Kambe's coupling scheme for a Heisenberg magnet on a triangle with a tail

Site i has spin sᵢ and spin vector Sᵢ (ħ = 1). Find the lowest eigenvalue E₀, and the fields h at which the magnetization jumps when −hΣᵢ Sᵢᶻ is added, for
  (a) H = S₁·S₂ + S₁·S₃ + S₁·S₄ + 6S₃·S₄, with all spins 1
  (b) H = 2S₁·S₂ + 2S₁·S₃ + 2S₁·S₄ + 5S₃·S₄, with all spins 1/2
  (c) H = 2S₁·S₂ + 2S₁·S₃ + 2S₁·S₄ + S₃·S₄, with all spins 1

(a) Let A = S₃ + S₄, B = S₂ + A, S = S₁ + B. Then
  H = 6S₃·S₄ + S₁·B = 3A² − (1/2)B² + (1/2)S² − 13.
These squares commute, a group of spin p has the square p(p + 1), and only the triangle rule ties their spins. For each spin of each group, keep the least sum of the terms within it, with the spins of its two parts that reach it:
  For A, spin 0 gives 0; 1 gives 6; 2 gives 18
  For B, spin 0 from (1, 1) gives 6; 1 from (1, 0) gives −1; 2 from (1, 1) gives 6 − 3 = 3; 3 from (1, 2) gives 18 − 6 = 12
  For S, spin 0 from (1, 1) gives −1; 1 from (1, 1) gives −1 + 1 = 0; 2 from (1, 1) gives −1 + 3 = 2; 3 from (1, 2) gives 3 + 6 = 9; 4 from (1, 3) gives 12 + 10 = 22

So E₀ = −1 − 13 = −14, at total spin 0. Minimizing each square separately would give −19, 36% too low. The slopes of the lower convex hull of the last line are the fields: the magnetization jumps to 1 at h = 1, to 2 at h = 2, to 3 at h = 7 and to 4 at h = 13.

(b) With the same groups,
  H = 5S₃·S₄ + 2S₁·B = (5/2)A² − B² + S² − 9/2.
The least partial sums are
  For A, spin 0 gives 0; 1 gives 5
  For B, spin 1/2 from (1/2, 0) gives −3/4; 3/2 from (1/2, 1) gives 5 − 15/4 = 5/4
  For S, spin 0 from (1/2, 1/2) gives −3/4; 1 from (1/2, 1/2) gives −3/4 + 2 = 5/4; 2 from (1/2, 3/2) gives 5/4 + 6 = 29/4

So E₀ = −3/4 − 9/2 = −21/4, at total spin 0. Minimizing each square separately would give −33/4, 57% too low. The magnetization jumps to 1 at h = 2 and to 2 at h = 6.

(c) With the same groups,
  H = S₃·S₄ + 2S₁·B = (1/2)A² − B² + S² − 4.
The least partial sums are
  For A, spin 0 gives 0; 1 gives 1; 2 gives 3
  For B, spin 0 from (1, 1) gives 1; 1 from (1, 0) gives −2; 2 from (1, 1) gives 1 − 6 = −5; 3 from (1, 2) gives 3 − 12 = −9
  For S, spin 0 from (1, 1) gives −2; 1 from (1, 2) gives −5 + 2 = −3; 2 from (1, 3) gives −9 + 6 = −3; 3 from (1, 3) gives −9 + 12 = 3; 4 from (1, 3) gives −9 + 20 = 11

So E₀ = −3 − 4 = −7, at total spin 1 or 2. Minimizing each square separately would give −16, 129% too low. The magnetization jumps to 3 at h = 6 and to 4 at h = 8.